Whole electrons as constraints: SiF⁺ as its bond stretches, (8e, 7o)

The bond length is set to r = 1.57, 3.1, 3.9 and 5 Å. At each point H is the Coulomb Hamiltonian of 8 electrons in the 7 active orbitals of a ¹A₁ CASSCF/cc-pVTZ solution, with 7 inner orbitals (5 a₁, 1 b₁, 1 b₂) kept full. This finite model is defined by its integrals in double precision, and its lower bounds say nothing about the continuum.

The active orbitals are rotated to diagonalize their Löwdin population on one side of the bond, A (F), assigned to A if that exceeds ½, and made natural within each side. At 5 Å, A has orbitals 1, 2, 3, 4, 5 and 6 of these (C2v labels), where outer means beyond the valence shells:
1 (a₁): F 2sσ
2 (b₁): F 2pπ
3 (b₂): F 2pπ
4 (a₁): F 2pσ
5 (b₁): outer F pπ
6 (b₂): outer F pπ
7 (a₁): Si 3pσ

E(r) is H's lowest singlet eigenvalue, in millihartree (mEh) from −388.264 hartree, and the stretching energy is E(5 Å) − E(1.57 Å). Do the density-matrix lower bounds share out fractions of an electron, and what does it buy to forbid that?

Energy bounds are rounded outwards (lower ones down, upper ones up). The gaps and percentages that follow come from the printed numbers.

⟨H⟩ is linear in the one- and two-electron density matrices (the moments), so its minimum under conditions that every state obeys is a lower bound, here certified in interval arithmetic. The minimizing moments are called the optimum. With annihilators a, occupations n = a†a and their total N, ⟨B†B⟩ ≥ 0 for any linear combination B of monomials aa (D), a†a† (Q) or a†a (G). For aaa (T1) or a†aa (T2), the three-electron terms cancel in ⟨B†B + BB†⟩ ≥ 0. The moments are spin-invariant, and obey the sum rules ⟨X(N − 8)⟩ = ⟨XS_z⟩ = 0 for X = 1 or a†a.

A count K, meaning a sum of occupations with integer coefficients, has integer eigenvalues, so ⟨(K − j)(K − j − 1)⟩ ≥ 0 for every whole j. This cut is linear in the moments. It says that if ⟨K⟩ has the fractional part f, then K's variance is at least f(1 − f), where G only asks for 0.

Full CI gives a numerically exact trial state Ψ, and a stretching energy of 249.885 mEh. Each lower bound below is followed by its gap to the trial energy, as a share of that. N_A counts the active electrons on A, and is listed by its mean and variance (rounded and uncertified).
r | E ≤ | N_A in Ψ | E ≥ by DQG | its N_A | E ≥ by DQG+T1+T2 | its N_A
1.57 Å | 0.240 | 7.188, 0.435 | −2.19 (0.97%) | 7.187, 0.433 | −0.007 (0.099%) | 7.188, 0.435
3.1 Å | 242.192 | 7.034, 0.052 | 238.20 (1.6%) | 7.034, 0.052 | 242.100 (0.037%) | 7.034, 0.052
3.9 Å | 249.804 | 7.001, 0.003 | 246.78 (1.2%) | 7.001, 0.004 | 249.734 (0.028%) | 7.001, 0.003
5 Å | 250.125 | 7.000, 0.000 | 247.25 (1.2%) | 7.000, 0.000 | 250.047 (0.031%) | 7.000, 0.000
At 5 Å neither optimum clearly breaks the cut for N_A, but other counts can still be too sharp.

At 5 Å, Ψ has the leading weights |2221001⟩ 0.990, |2111111⟩ 0.0048, |2021201⟩ 0.0025, |2201021⟩ 0.0025 (digits are occupations), and the mean occupations 2.00, 1.99, 1.99, 1.00, 0.01, 0.01, 1.00. The DQG optimum has 2.00, 1.98, 1.98, 1.01, 0.01, 0.01, 1.00. A search over coefficients 0 and ±1 now adds, at first one at a time, cuts that are violated by over 0.001 (n with no arrow counts both spins). Each line describes the optimum under the cuts above it, only the first few are shown, and a sum marked ≈ was taken before rounding. From DQG, each line's cut is the best of up to six tried.

From DQG, where E ≥ 247.25:
K = n₁↑ + n₃ + n₄↓ + n₆ has the mean 3.5001 and the variance 0.2485, below 0.5001×0.4999 = 0.2500 (in Ψ, 3.5000 and 0.2503). Imposing ⟨(K − 3)(K − 4)⟩ ≥ 0 gives E ≥ 247.31, with 2.1% of the gap closed.
K = n₁↓ + n₂ + n₃ + n₄ + n₅↓ + n₆↓ − n₇ has the mean 4.9897 and the variance 0.0073, below 0.9897×0.0103 = 0.0102 (in Ψ, 4.9900 and 0.0122). Imposing ⟨(K − 4)(K − 5)⟩ ≥ 0 gives E ≥ 247.34, with 3.1% of the gap closed so far.
K = n₃↑ + n₄↓ + n₆↑ + n₇ has the mean 2.5034 and the variance 0.2486, below 0.5034×0.4966 = 0.2500 (in Ψ, 2.5000 and 0.2504). Imposing ⟨(K − 2)(K − 3)⟩ ≥ 0 gains next to nothing.
K = n₅↓ + n₇ − n₂↑ − n₅↑ has the mean 0.0084 and the variance 0.0067, below 0.0084×0.9916 = 0.0083 (in Ψ, 0.0050 and 0.0054). Imposing ⟨K(K − 1)⟩ ≥ 0 gives E ≥ 247.37, with 4.2% of the gap closed so far.

At 3.1 Å, the orbitals are 1 [F 2sσ, a₁], 2 [F 2pπ, b₁], 3 [F 2pπ, b₂], 4 [F 2pσ, a₁], 5 [outer F pπ, b₁], 6 [outer F pπ, b₂] and 7 [Si 3pσ, a₁], with the first 6 on A. Ψ has the leading weights |2221001⟩ 0.937, |2222000⟩ 0.042, |2220002⟩ 0.0079, |2111111⟩ 0.0047, and the mean occupations 2.00, 1.99, 1.99, 1.04, 0.01, 0.01, 0.97. The DQG optimum has 2.00, 1.98, 1.98, 1.05, 0.01, 0.01, 0.97.

From DQG, where E ≥ 238.20:
K = n₁↑ + n₃ + n₄↑ + n₆ has the mean 3.5169 and the variance 0.2481, below 0.5169×0.4831 = 0.2497 (in Ψ, 3.5169 and 0.2502). Imposing ⟨(K − 3)(K − 4)⟩ ≥ 0 gives E ≥ 238.26, with 1.5% of the gap closed.
K = n₁↑ + n₂ + n₄↑ + n₅ has the mean 3.5169 and the variance 0.2478, below 0.5169×0.4831 = 0.2497 (in Ψ, 3.5169 and 0.2502). Imposing ⟨(K − 3)(K − 4)⟩ ≥ 0 gives E ≥ 238.31, with 2.8% of the gap closed so far.
K = n₁↓ + n₂↓ + n₃↑ + n₅↓ + n₆↑ has the mean 2.9909 and the variance 0.0079, below 0.9909×0.0091 = 0.0090 (in Ψ, 2.9992 and 0.0014). Imposing ⟨(K − 2)(K − 3)⟩ ≥ 0 gives E ≥ 238.40, with 5.0% of the gap closed so far.

The lower bounds after up to 10 such cuts each, with the share of each gap that the cut for N_A alone closes, and that all of them close (– if the search found none violated by over 0.001 at the start, or there was no gap):
r | DQG and cuts | N_A alone | all cuts | DQG+T1+T2 and cuts | N_A alone | all cuts
1.57 Å | −2.19 (0.97%) | – | – | −0.007 (0.099%) | – | –
3.1 Å | 238.40 (1.5%) | – | 5.0% | 242.100 (0.037%) | – | –
3.9 Å | 246.85 (1.2%) | – | 2.3% | 249.734 (0.028%) | – | –
5 Å | 247.42 (1.1%) | – | 5.9% | 250.047 (0.031%) | – | –

At 5 Å, DQG with cuts (2.8 s, the whole search included) is still looser than DQG+T1+T2 without (0.7 s). In this orbital space the stretching energy is at least 247.25 − 0.240 = 247.01 mEh by DQG, and at least 250.047 − 0.240 = 249.807 by DQG+T1+T2.